Three-index conditions on a few orbitals: quintet CoO⁻ at 2 Å, (12e, 8o)

The bond is stretched from 1.66 to 2 Å. H is the Coulomb Hamiltonian of 12 electrons in the 8 natural orbitals of a ⁵A₁ CASSCF/cc-pVDZ solution, with 12 inner orbitals (8 a₁, 2 b₁, 2 b₂) kept full. This finite model is defined by its integrals in double precision, and its lower bounds say nothing about the continuum.

Orbitals (C2v labels; main atomic weights):
1 (a₁): O 2pσ
2 (a₁): Co 3dδ
3 (b₁), 4 (b₂): π; O 2p 60%, Co 3d 40%
5 (b₁), 6 (b₂): π*; Co 3d 60%, O 2p 39%
7 (a₁): Co 3dσ
8 (a₂): Co 3dδ

The determinant Φ with occupations |22221111⟩ and unpaired spins up lies at −1456.0560 hartree. E is H's lowest quintet eigenvalue, in millihartree (mEh) from there, and −E will be called the correlation energy. On which orbitals must T1 and T2′ be imposed to mend the DQG lower bound?

Energy bounds are rounded outwards (lower ones down, upper ones up). The gaps and percentages that follow come from the printed numbers.

⟨H⟩ is linear in the one- and two-electron density matrices (the moments), so its minimum under conditions that every state obeys is a lower bound, here certified in interval arithmetic. The minimizing moments are called the optimum. With annihilators a, occupations n = a†a and their total N, ⟨B†B⟩ ≥ 0 for any linear combination B of monomials aa (D), a†a† (Q) or a†a (G). For aaa (T1) or a†aa (T2), the three-electron terms cancel in ⟨B†B + BB†⟩ ≥ 0. T2′ is ⟨B†B + CC†⟩ ≥ 0, where C is of type a†aa and B adds single annihilators to it. With S_z = S = 2, the sum rules are ⟨X(N↑ − 8)⟩ = ⟨X(N↓ − 4)⟩ = ⟨XS₊⟩ = 0 for X = 1 or a†a.

Full CI (19 ⁵A₁ functions) gives a state Ψ with the leading weights |22221111⟩ 0.570, |22112211⟩ 0.218, |21212112⟩ 0.039, |21121212⟩ 0.039, |12122121⟩ 0.021, |12211221⟩ 0.021 and occupations 1.927, 1.891, 1.677, 1.677, 1.323, 1.323, 1.103, 1.079. With such a weight, Φ may lie well above the Hartree–Fock determinant, which would make relative gaps look smaller. Another quintet lies only about 3.4 mEh higher, so an optimum may resemble a mixture of states more than Ψ. Ψ proves E ≤ −205.3865 and is numerically exact, so a lower bound's gap to that is its own slack. DQG gives E ≥ −210.59 in 0.4 s, a gap of 5.2035 mEh, or 2.5% of the correlation energy.

Restricted to k orbitals, T1 and T2′ are matrices with one row for each operator, or C(2k,3) + 2k C(2k,2) + 2k rows. The DQG optimum, with (uncertified) occupations 1.873, 1.768, 1.704, 1.704, 1.299, 1.299, 1.135, 1.219, violates them by over 10⁻⁵ on 0 of the 28 pairs, 14 of the 56 triples and 42 of the 70 quadruples of orbitals. An eigenvalue is the least value of a condition's mean square over B with coefficients of norm 1. Each line below adds the conditions on one of the most violated sets to DQG, or on all sets of a size at once, as separate matrices.
orbitals | rows | lowest eigenvalue | E ≥ | DQG gap closed
{1,7,8} | 116 | −0.022 | −210.58 | 0.2%
{1,2,7} | 116 | −0.020 | −210.58 | 0.2%
{2,5,8} | 116 | −0.016 | −210.53 | 1.2%
{1,2,3,7} | 288 | −0.024 | −210.54 | 1.0%
{1,2,4,7} | 288 | −0.024 | −210.54 | 1.0%
{1,2,7,8} | 288 | −0.022 | −210.45 | 2.7%
{1,3,7,8} | 288 | −0.022 | −210.55 | 0.8%
all pairs | 896 | – | −210.59 | 0%
all triples | 6496 | – | −210.47 | 2.3%

Now grow the best of those quadruples, 1 [O 2pσ], 2 [Co 3dδ], 7 [Co 3dσ] and 8 [Co 3dδ], by adding each time the orbital that exposes the lowest eigenvalue. The DQG optimum violates T1 on the set. For B = a₈↓a₇↓a₁↓ (braces are anticommutators), {B†, B} = n₁↓n₇↓n₈↓ + (1−n₁↓)(1−n₇↓)(1−n₈↓) = 1 − n₁↓ − n₇↓ − n₈↓ + n₁↓n₇↓ + n₁↓n₈↓ + n₇↓n₈↓ has the rounded mean 0.000 in Ψ, but −0.022 in that optimum.
The DQG optimum violates T2′ on the set. For B = a†₂↓a₇↓a₁↓, {B†, B} = n₁↓(1−n₂↓)n₇↓ + (1−n₁↓)n₂↓(1−n₇↓) = n₂↓ − n₁↓n₂↓ + n₁↓n₇↓ − n₂↓n₇↓ has the mean 0.030 in Ψ, but −0.020 in that optimum. With 288 rows on {1,2,7,8} (0.5 s), E ≥ −210.45: 2.7% of the DQG gap is closed.

Adding orbital 3, 4, 5 or 6 would expose an eigenvalue of −0.0052, −0.0052, −0.0046 or −0.0046, so 3 [π] is next. The previous optimum violates T1 on the enlarged set. For B = a₇↓a₃↓a₁↓, {B†, B} = n₁↓n₃↓n₇↓ + (1−n₁↓)(1−n₃↓)(1−n₇↓) = 1 − n₁↓ − n₃↓ − n₇↓ + n₁↓n₃↓ + n₁↓n₇↓ + n₃↓n₇↓ has the mean 0.015 in Ψ, but −0.003 in that optimum. With 580 rows on {1,2,3,7,8} (0.6 s), E ≥ −210.43: 3.1% of the DQG gap is closed.

Adding orbital 4, 5 or 6 would expose an eigenvalue of −0.028, −0.022 or −0.017, so 4 [π] is next. The previous optimum violates T1 on the enlarged set. For B = a₇↓a₄↓a₁↓, {B†, B} = n₁↓n₄↓n₇↓ + (1−n₁↓)(1−n₄↓)(1−n₇↓) = 1 − n₁↓ − n₄↓ − n₇↓ + n₁↓n₄↓ + n₁↓n₇↓ + n₄↓n₇↓ has the mean 0.015 in Ψ, but −0.003 in that optimum.
The previous optimum violates T2′ on the enlarged set. Take B₁ = n₂↑a₃↓, B₂ = n₂↓a₃↓, B₃ = n₈↓a₃↓ and B₄ = a†₄↓a₈↓a₂↓, with {B₁†, B₄} = 0.
rounded mean of | Ψ | optimum
{B₁†, B₁} = n₂↑n₃↓ + n₂↑(1−n₃↓) = n₂↑ | 1.0000 | 1.0000
{B₂†, B₂} = n₂↓n₃↓ + n₂↓(1−n₃↓) | 0.8909 | 0.7686
{B₃†, B₃} = n₃↓n₈↓ + (1−n₃↓)n₈↓ | 0.0787 | 0.2081
{B₄†, B₄} = n₂↓(1−n₄↓)n₈↓ + (1−n₂↓)n₄↓(1−n₈↓) | 0.0152 | 0.0179
{B₁†, B₂} = n₂↑n₂↓n₃↓ + n₂↑n₂↓(1−n₃↓) = n₂↑n₂↓ | 0.8909 | 0.7686
{B₁†, B₃} = n₂↑n₃↓n₈↓ + n₂↑(1−n₃↓)n₈↓ = n₂↑n₈↓ | 0.0787 | 0.2081
{B₂†, B₃} = n₂↓n₃↓n₈↓ + n₂↓(1−n₃↓)n₈↓ = n₂↓n₈↓ | 0.0000 | 0.0132
{B₂†, B₄} = −a†₄↓a₈↓a₂↓a†₂↓a†₃↓a₂↓ = −a†₃↓a†₄↓a₈↓a₂↓ | 0.0000 | −0.0169
{B₃†, B₄} = a†₄↓a₈↓a₂↓a†₃↓a†₈↓a₈↓ = −a†₃↓a†₄↓a₈↓a₂↓ | 0.0000 | −0.0169
For B = B₁ − B₂ − B₃ − 2B₄, the last column gives ⟨B†B + BB†⟩ = 1.0000 + 0.7686 + 0.2081 + 4×0.0179 − 2×0.7686 − 2×0.2081 + 2×0.0132 − 4×0.0169 − 4×0.0169 = −0.0139, against 0.0912 in Ψ. With 1,024 rows on {1,2,3,4,7,8} (0.7 s), E ≥ −210.33: 5.0% of the DQG gap is closed.

Adding orbital 5 or 6 would expose an eigenvalue of −0.069 or −0.069, so 6 [π*] is next. The previous optimum violates T1 on the enlarged set. Take B₁ = a₄↓a₃↓a₂↓ and B₂ = a₈↓a₆↓a₄↓.
rounded mean of | Ψ | optimum
{B₁†, B₁} = n₂↓n₃↓n₄↓ + (1−n₂↓)(1−n₃↓)(1−n₄↓) = 1 − n₂↓ − n₃↓ − n₄↓ + n₂↓n₃↓ + n₂↓n₄↓ + n₃↓n₄↓ | 0.587 | 0.634
{B₂†, B₂} = n₄↓n₆↓n₈↓ + (1−n₄↓)(1−n₆↓)(1−n₈↓) | 0.039 | 0.008
{B₁†, B₂} = [n₄↓ + (1−n₄↓)]a†₂↓a†₃↓a₈↓a₆↓ = a†₂↓a†₃↓a₈↓a₆↓ | 0.147 | 0.196
In the last column the cross term's size exceeds the Cauchy–Schwarz limit √(0.634×0.008) = 0.071. For B = B₁ − 3B₂, ⟨B†B + BB†⟩ = 0.634 + 9×0.008 − 6×0.196 = −0.470, against 0.056 in Ψ.
The previous optimum violates T2′ on the enlarged set. Take B₁ = a†₈↓a₄↓a₃↓ and B₂ = a†₂↓a₆↓a₄↓.
rounded mean of | Ψ | optimum
{B₁†, B₁} = n₃↓n₄↓(1−n₈↓) + (1−n₃↓)(1−n₄↓)n₈↓ = n₈↓ + n₃↓n₄↓ − n₃↓n₈↓ − n₄↓n₈↓ | 0.587 | 0.613
{B₂†, B₂} = (1−n₂↓)n₄↓n₆↓ + n₂↓(1−n₄↓)(1−n₆↓) | 0.039 | 0.031
{B₁†, B₂} = −[n₄↓ + (1−n₄↓)]a†₂↓a†₃↓a₈↓a₆↓ = −a†₂↓a†₃↓a₈↓a₆↓ | −0.147 | −0.196
In the last column the cross term's size exceeds the Cauchy–Schwarz limit √(0.613×0.031) = 0.138. For B = B₁ + 3B₂, ⟨B†B + BB†⟩ = 0.613 + 9×0.031 − 6×0.196 = −0.284, against 0.056 in Ψ. With 1,652 rows on {1,2,3,4,6,7,8} (1.8 s), E ≥ −208.54: 39% of the DQG gap is closed.

Orbital 5 [π*] comes last. With 2,496 rows on {1,2,3,4,5,6,7,8} (3.7 s), E ≥ −205.3870: 99.99% of the DQG gap is closed, and 0.0005 mEh (0.00024% of the correlation energy) is left.

Leaving one orbital out loses part of the full gain, from DQG to T1 and T2′ on all orbitals:
orbital | occupation in Ψ | E ≥ | share of the full gain lost
1 [O 2pσ] | 1.927 | −207.176 | 34%
2 [Co 3dδ] | 1.891 | −207.346 | 38%
3 [π] | 1.677 | −208.52 | 60%
4 [π] | 1.677 | −208.52 | 60%
5 [π*] | 1.323 | −208.54 | 61%
6 [π*] | 1.323 | −208.54 | 61%
7 [Co 3dσ] | 1.103 | −207.327 | 37%
8 [Co 3dδ] | 1.079 | −207.52 | 41%